Weighted clusters for the spin-1/2 Heisenberg model on the J₁–J₂ honeycomb lattice, J = (1, 0.5)

Spins 1/2 sit on the infinite J₁–J₂ honeycomb lattice. Its 2D cell has two sites (A1, A2), and A2(−1,0) is A2 shifted by (−1,0) cells. Each cell's nine bonds form two symmetry classes:
class 1, J₁ = 1: A1–A2, A1–A2(−1,0), A1–A2(0,−1) (first neighbours, making a connected net)
class 2, J₂ = 0.5: A1–A1(1,0), A1–A1(0,1), A1–A1(1,−1), A2–A2(1,0), A2–A2(0,1), A2–A2(1,−1) (second neighbours, making separate nets)
H = Σ J Sᵢ·Sⱼ counts each bond once, with ħ = 1. Bound the ground-state energy per site, e.

Bounds are rounded outwards (lower ones down, upper ones up), and a tiny safety margin can shift even round values. Unless stated otherwise, gaps and percentages come from the printed numbers.

Let c₁, c₂ be the means of ⟨S·S⟩ over each class. Then e = 1.5 c₁ + 1.5 c₂. Adding angular momenta shows 3c₂ ≥ −3/4 on a triangle (A1, A1(1,0), A1(1,−1)) and 2c₁ + c₂ ≥ −3/4 on a triangle (A1, A2, A1(1,0)). Multiplying by 0.25 and 0.75 and summing gives e ≥ −0.7500.

Any state bounds e from above. These repeat a unit along the given cell vectors, perhaps with commuting or disjoint gates on top, so that interval arithmetic can evaluate them on the infinite lattice.
optimized unit | repeated by | e ≤
four unentangled spins | (1,0) (1,−2) | −0.25 + 10⁻⁶
four spins with 18 commuting gates exp(−iθSᶻSᶻ), one a bond, in local axes | (1,0) (1,−2) | −0.3914
one 16-site cluster | (2,−2) (1,3) | −0.3975
one 16-site cluster joined by three 4-site gates | (3,−2) (1,2) | −0.4168

For Anderson's cluster bound, spread one cell's total couplings, 3 for c₁ and 3 for c₂, over the matching terms in a cluster, to make an operator W. Averaged over its symmetry copies, ⟨W⟩ = 2e in the ground state, so e ≥ λ/2 for its lowest eigenvalue λ. The weights can be tuned, and other terms added with weights that cancel over equivalent places, since neither changes that average. These are six of 50 clusters tried with tuned weights, each the best trade-off of bound and simplicity in its size range, except II, picked as a weaker contrast:
I, a triangle with two of its 14 neighbours: A1, A2, A1(1,0), A1(0,1), A1(1,−1)
II, a class-2 triangle with three of its 15 neighbours: A1, A1(1,0), A1(1,−1), A2, A2(0,−1), A2(1,−1)
III, A1 with seven of its nine neighbours: A1, A2, A2(−1,0), A2(0,−1), A1(−1,0), A1(0,−1), A1(1,−1), A1(−1,1)
IV, A1 with its nine neighbours: A1, A2, A2(−1,0), A2(0,−1), A1(1,0), A1(−1,0), A1(0,1), A1(0,−1), A1(1,−1), A1(−1,1)
V, a triangle with ten of its 14 neighbours: A1, A2, A1(1,0), A1(0,1), A1(1,−1), A2(0,−1), A2(1,−1), A2(1,0), A2(−1,0), A2(0,1), A2(−1,1), A1(0,−1), A1(2,−1)
VI, a class-1 bond with its twelve neighbours and two further sites: A1, A2, A1(1,0), A1(0,1), A2(−1,0), A2(0,−1), A1(1,1), A2(−1,−1), A1(1,−1), A1(−1,1), A2(1,−1), A2(−1,1), A1(−1,0), A1(0,−1), A2(1,0), A2(0,1)

The table has certified lower bounds on e, with the number of free weights in brackets. The gap is from a row's best bound to the best trial state's energy, relative to that energy's magnitude, 0.4168.
cluster | sites | bonds by class | equal weights | tuned weights | added pair terms | added four-site terms | gap | seconds
I | 5 | 3+5 | −0.7590 | −0.6720 (3) | none free | −0.6711 (4) | 61% | <0.1
II | 6 | 6+6 | −0.7501 | none free | none free | none free | 80% | <0.1
III | 8 | 7+10 | −0.6310 | −0.5314 (8) | −0.5298 (10) | −0.4971 (43) | 19% | 0.2
IV | 10 | 9+15 | −0.6356 | −0.4884 (4) | none free | −0.4775 (17) | 15% | 0.3
V | 13 | 13+21 | −0.6069 | −0.4845 (17) | −0.4805 (34) | not run | 15% | 3
VI | 16 | 19+28 | −0.5417 | −0.4798 (12) | −0.4746 (26) | not run | 14% | 34
On VI, tuned weights close 50% of the gap from −0.5417 and added pair terms 4.2%. The 5 sites of I beat the 6 of II by 0.079.

Number the sites of VI from 1 to 16. Each row's terms share its weight evenly.
for | terms | equal weight | mean in a ground state of that W | tuned weight
c₁ | 1–2 | 3/19 | −0.016 | 0.56
c₁ | 1–5, 1–6, 2–3, 2–4 | 12/19 | −0.213 | 1.524
c₁ | 3–11, 4–12, 5–10, 6–9 | 12/19 | −0.016 | 0.42
c₁ | 3–15, 4–16, 5–13, 6–14 | 12/19 | −0.209 | 0.403
c₁ | 7–15, 7–16, 8–13, 8–14 | 12/19 | −0.196 | 0.037
c₁ | 9–11, 10–12 | 6/19 | −0.524 | 0.056
c₂ | 1–3, 1–4, 2–5, 2–6 | 3/7 | −0.155 | 1.03
c₂ | 1–9, 1–10, 2–11, 2–12 | 3/7 | −0.130 | 0.619
c₂ | 1–13, 1–14, 2–15, 2–16 | 3/7 | −0.134 | 0.618
c₂ | 3–4, 5–6 | 3/14 | −0.080 | 0.33
c₂ | 3–7, 4–7, 5–8, 6–8 | 3/7 | −0.287 | 0.089
c₂ | 3–9, 4–10, 5–12, 6–11 | 3/7 | −0.138 | 0.117
c₂ | 9–14, 10–13, 11–15, 12–16 | 3/7 | −0.158 | 0.178
c₂ | 13–14, 15–16 | 3/14 | −0.322 | 0.019
Equal weights let c₁ be −0.524 on 9–11 but −0.016 on the equivalent 3–11. Tuning gives these two terms the weights 0.028 and 0.11, and both means become −0.201 in a mixture of the tuned W's lowest states. For total Sᶻ = 0, 1, 2, 3, 4, W's lowest levels are −0.9596, −0.9594, −0.9375, −0.8979, −0.8482, and no other sector goes below the least of them. With these rounded weights, interval Cholesky factorization proves W ≥ −0.9596, so e ≥ −0.4798.

That optimum still tells apart operators that the lattice makes equivalent. Added terms equalize the sets (a), (b) and (c) in turn, each the best of up to four tried, using nine of the 14 further free weights.
set | added terms | mean just before its turn | weight
(a) | S·S on 1–15, 1–16, 2–13, 2–14 | 0.066 | 0.148
(a) | S·S on 3–5, 4–6 | 0.025 | 0.019
(a) | S·S on 3–12, 4–11, 5–9, 6–10 | 0.034 | −0.004
(a) | S·S on 7–11, 7–12, 8–9, 8–10 | −0.019 | −0.08
(a) | S·S on 9–15, 10–16, 11–14, 12–13 | −0.010 | −0.083
(b) | S·S on 1–7, 2–8 | 0.055 | 0.113
(b) | S·S on 3–10, 4–9, 5–11, 6–12 | 0.024 | −0.017
(b) | S·S on 3–14, 4–13, 5–16, 6–15 | −0.018 | −0.035
(b) | S·S on 9–13, 10–14, 11–16, 12–15 | −0.0001 | −0.061
(c) | S·S on 3–8, 4–8, 5–7, 6–7 | −0.102 | 0.086
(c) | S·S on 9–12, 10–11 | −0.188 | −0.034
(c) | S·S on 9–16, 10–15, 11–13, 12–14 | −0.151 | −0.052
The 14 earlier weights are now 0.568, 1.566, 0.396, 0.417, 0.024, 0.029, 1.055, 0.66, 0.667, 0.344, 0.07, 0.092, 0.116, −0.004. With this rounding, W ≥ −0.9501, so e ≥ −0.4751, a gain of 0.0047. With unrounded weights, the three steps bring 44%, 27% and 29% of the gain. The table's −0.4746 comes from a separate certificate, with all 26 free weights tuned to seven decimals.

The best lower bound is the table's entry for VI with added pair terms, whose certificate isn't printed. So −0.4746 ≤ e ≤ −0.4168, which is 0.1668 to 0.2246 below the unentangled state's −0.25. Diagonalizing 20 sites with periods (4,−2) (1,2) gives an uncertified −0.4473.
uncertified mean | optimum of cluster VI | best trial state | difference × coefficient in e
c₁ | −0.2006 | −0.2237 | −0.0347
c₂ | −0.1157 | −0.0542 | 0.0923
The last column adds up to 0.0576, which differs from cluster VI's gap of 0.0578 owing to rounding.

Retuning cluster V, without added terms, at other values of J₂ gives these bounds, beside its uncertified means:
J₂ | e ≥ | c₁ | c₂
−0.1 | −0.6305 | −0.38 | 0.21
0.1 | −0.5142 | −0.38 | 0.17
0.3 | −0.4503 | −0.31 | 0.02
0.7 | −0.5682 | −0.16 | −0.16
0.9 | −0.6696 | −0.12 | −0.18
1.3 | −0.8974 | −0.09 | −0.20
Used as a trial state at another J₂, the original ground state has energy e + (3c₂)(J₂ − 0.5), which can't be below that row's bound. Since e ≤ −0.4168, J₂ = 1.3 gives c₂ ≥ (−0.8974 + 0.4168)/2.4 ≥ −0.201 and J₂ = 0.3 gives c₂ ≤ (−0.4503 + 0.4168)/(−0.6) ≤ 0.056.